Rotating before bounding: a multi-spin Ising model in a transverse field on an open chain of five sites

Each site has a spin ½ with Pauli matrices X, Y, Z, and a string is a product of these. Enclose the lowest eigenvalue E₀ of
  (a) H = Z₃Z₄Z₅ + Z₁Z₂Z₃ + Z₂Z₃Z₄ − X₁ − X₂ − X₃ − X₄ − X₅
  (b) H = −Z₃Z₄Z₅ − 2Z₁Z₂Z₃ − 2Z₂Z₃Z₄ − X₁ − X₂ − 2X₃ − X₄ − X₅

Bounds, including intermediate ones, are rounded outwards (lower ones down, upper ones up). Percentages come from the rounded numbers as printed.

(a) A sum Σ aP of mutually anticommuting strings squares to Σ a², so it is at least −√(Σ a²). Splitting the terms into such groups,
  −X₃ + Z₁Z₂Z₃ ≥ −√(1 + 1) = −√2
  −X₄ + Z₂Z₃Z₄ ≥ −√(1 + 1) = −√2
  −X₅ + Z₃Z₄Z₅ ≥ −√(1 + 1) = −√2
  −X₁ − X₂ ≥ −2 (term by term)
and E₀ ≥ −2 − 3√2 ≥ −6.2427.

A unitary U = exp(iθG/2) keeps the spectrum but changes this bound, so G and θ can be chosen to improve it. A string P that anticommutes with G becomes U†PU = cP + i·sPG, where c = cos θ and s = sin θ. G = Z₁Y₂Z₃ with c = 0.6, s = −0.8 sends
  Z₁Z₂Z₃ → 0.6Z₁Z₂Z₃ − 0.8X₂, Z₂Z₃Z₄ → 0.6Z₂Z₃Z₄ − 0.8Z₁X₂Z₄, −X₁ → −0.6X₁ + 0.8Y₁Y₂Z₃, −X₂ → −0.6X₂ − 0.8Z₁Z₂Z₃, −X₃ → −0.6X₃ + 0.8Z₁Y₂Y₃
and gives H′ = Z₃Z₄Z₅ − 0.2Z₁Z₂Z₃ − 1.4X₂ + 0.6Z₂Z₃Z₄ − 0.8Z₁X₂Z₄ − 0.6X₁ + 0.8Y₁Y₂Z₃ − 0.6X₃ + 0.8Z₁Y₂Y₃ − X₄ − X₅.
G = Z₁X₂Y₄ with c = 0.6, s = 0.8 sends
  Z₃Z₄Z₅ → 0.6Z₃Z₄Z₅ + 0.8Z₁X₂Z₃X₄Z₅, −0.2Z₁Z₂Z₃ → −0.12Z₁Z₂Z₃ + 0.16Y₂Z₃Y₄, −0.8Z₁X₂Z₄ → −0.48Z₁X₂Z₄ − 0.64X₄, −0.6X₁ → −0.36X₁ − 0.48Y₁X₂Y₄, 0.8Z₁Y₂Y₃ → 0.48Z₁Y₂Y₃ + 0.64Z₂Y₃Y₄, −X₄ → −0.6X₄ + 0.8Z₁X₂Z₄
and gives H″ = 0.6Z₃Z₄Z₅ + 0.8Z₁X₂Z₃X₄Z₅ − 0.12Z₁Z₂Z₃ + 0.16Y₂Z₃Y₄ − 1.4X₂ + 0.6Z₂Z₃Z₄ + 0.32Z₁X₂Z₄ − 1.24X₄ − 0.36X₁ − 0.48Y₁X₂Y₄ + 0.8Y₁Y₂Z₃ − 0.6X₃ + 0.48Z₁Y₂Y₃ + 0.64Z₂Y₃Y₄ − X₅.

Grouping again,
  −0.36X₁ − 0.12Z₁Z₂Z₃ + 0.32Z₁X₂Z₄ ≥ −0.497
  −1.4X₂ + 0.8Y₁Y₂Z₃ + 0.6Z₂Z₃Z₄ ≥ −1.721
  −0.6X₃ + 0.48Z₁Y₂Y₃ + 0.16Y₂Z₃Y₄ ≥ −0.785
  −1.24X₄ − 0.48Y₁X₂Y₄ + 0.64Z₂Y₃Y₄ ≥ −1.476
  −X₅ + 0.8Z₁X₂Z₃X₄Z₅ + 0.6Z₃Z₄Z₅ ≥ −1.415
so E₀ ≥ −5.894.

For an upper bound, use the original H and start from the state with X₁ = X₂ = X₃ = X₄ = X₅ = 1. Apply U in turn for
  G = Z₁Z₂Y₃, c₁ = 24/25, s₁ = −7/25
  G = Z₂Z₃Y₄, c₂ = 24/25, s₂ = −7/25
  G = Z₃Z₄Y₅, c₃ = 24/25, s₃ = −7/25
Only products of the fixed strings have nonzero means in the starting state, so ⟨Z₃Z₄Z₅⟩ = s₃ = −7/25, ⟨Z₁Z₂Z₃⟩ = s₁ = −7/25, ⟨Z₂Z₃Z₄⟩ = s₂ = −7/25, ⟨X₁⟩ = c₁ = 24/25, ⟨X₂⟩ = c₁c₂ = 576/625, ⟨X₃⟩ = c₁c₂c₃ = 13824/15625, ⟨X₄⟩ = c₂c₃ = 576/625, ⟨X₅⟩ = c₃ = 24/25. This gives ⟨H⟩ = −7/25 − 7/25 − 7/25 − 24/25 − 576/625 − 13824/15625 − 576/625 − 24/25 ≤ −5.4879.

Hence −5.894 ≤ E₀ ≤ −5.4879, a gap of 7.4% of the trial energy's depth below the spectrum's mean (at 0). Numerically (uncertified) E₀ ≈ −5.5256, so the lower bound has 91% of the slack.

(b) Grouping the terms,
  −2X₃ − 2Z₁Z₂Z₃ ≥ −√(4 + 4) = −2√2
  −X₄ − 2Z₂Z₃Z₄ ≥ −√(1 + 4) = −√5
  −X₅ − Z₃Z₄Z₅ ≥ −√(1 + 1) = −√2
  −X₁ − X₂ ≥ −2 (term by term)
and E₀ ≥ −2 − 3√2 − √5 ≥ −8.4788.

G = Z₁Z₂Y₃ with c = 0.6, s = −0.8 sends
  −Z₃Z₄Z₅ → −0.6Z₃Z₄Z₅ + 0.8Z₁Z₂X₃Z₄Z₅, −2Z₁Z₂Z₃ → −1.2Z₁Z₂Z₃ + 1.6X₃, −2Z₂Z₃Z₄ → −1.2Z₂Z₃Z₄ + 1.6Z₁X₃Z₄, −X₁ → −0.6X₁ + 0.8Y₁Z₂Y₃, −X₂ → −0.6X₂ + 0.8Z₁Y₂Y₃, −2X₃ → −1.2X₃ − 1.6Z₁Z₂Z₃
and gives H′ = −0.6Z₃Z₄Z₅ + 0.8Z₁Z₂X₃Z₄Z₅ − 2.8Z₁Z₂Z₃ + 0.4X₃ − 1.2Z₂Z₃Z₄ + 1.6Z₁X₃Z₄ − 0.6X₁ + 0.8Y₁Z₂Y₃ − 0.6X₂ + 0.8Z₁Y₂Y₃ − X₄ − X₅.
G = Y₂Z₃Z₄ with c = 0.96, s = −0.28 sends
  −2.8Z₁Z₂Z₃ → −2.688Z₁Z₂Z₃ + 0.784Z₁X₂Z₄, 0.4X₃ → 0.384X₃ − 0.112Y₂Y₃Z₄, −1.2Z₂Z₃Z₄ → −1.152Z₂Z₃Z₄ + 0.336X₂, 1.6Z₁X₃Z₄ → 1.536Z₁X₃Z₄ − 0.448Z₁Y₂Y₃, −0.6X₂ → −0.576X₂ − 0.168Z₂Z₃Z₄, 0.8Z₁Y₂Y₃ → 0.768Z₁Y₂Y₃ + 0.224Z₁X₃Z₄, −X₄ → −0.96X₄ + 0.28Y₂Z₃Y₄
and gives H″ = −0.6Z₃Z₄Z₅ + 0.8Z₁Z₂X₃Z₄Z₅ − 2.688Z₁Z₂Z₃ + 0.784Z₁X₂Z₄ + 0.384X₃ − 0.112Y₂Y₃Z₄ − 1.32Z₂Z₃Z₄ − 0.24X₂ + 1.76Z₁X₃Z₄ + 0.32Z₁Y₂Y₃ − 0.6X₁ + 0.8Y₁Z₂Y₃ − 0.96X₄ + 0.28Y₂Z₃Y₄ − X₅.

Grouping again,
  −0.6X₁ − 2.688Z₁Z₂Z₃ + 1.76Z₁X₃Z₄ ≥ −3.269
  −0.24X₂ + 0.32Z₁Y₂Y₃ + 0.28Y₂Z₃Y₄ ≥ −0.489
  0.384X₃ + 0.8Y₁Z₂Y₃ − 0.112Y₂Y₃Z₄ ≥ −0.895
  −0.96X₄ + 0.784Z₁X₂Z₄ − 1.32Z₂Z₃Z₄ + 0.8Z₁Z₂X₃Z₄Z₅ ≥ −1.98
  −X₅ − 0.6Z₃Z₄Z₅ ≥ −1.167
so E₀ ≥ −7.8.

For an upper bound, use the original H and start from the state with X₁ = X₂ = X₃ = X₄ = X₅ = 1. Apply U in turn for
  G = Z₁Z₂Y₃, c₁ = 15/17, s₁ = 8/17
  G = Z₂Z₃Y₄, c₂ = 15/17, s₂ = 8/17
  G = Z₃Z₄Y₅, c₃ = 24/25, s₃ = 7/25
Then ⟨Z₃Z₄Z₅⟩ = s₃ = 7/25, ⟨Z₁Z₂Z₃⟩ = s₁ = 8/17, ⟨Z₂Z₃Z₄⟩ = s₂ = 8/17, ⟨X₁⟩ = c₁ = 15/17, ⟨X₂⟩ = c₁c₂ = 225/289, ⟨X₃⟩ = c₁c₂c₃ = 216/289, ⟨X₄⟩ = c₂c₃ = 72/85, ⟨X₅⟩ = c₃ = 24/25. This gives ⟨H⟩ = −7/25 − 2·(8/17) − 2·(8/17) − 15/17 − 225/289 − 2·(216/289) − 72/85 − 24/25 ≤ −7.1251.

Hence −7.8 ≤ E₀ ≤ −7.1251, a gap of 9.5% of the trial energy's depth below the spectrum's mean (at 0). Numerically E₀ ≈ −7.2590, so the lower bound has 80% of the slack.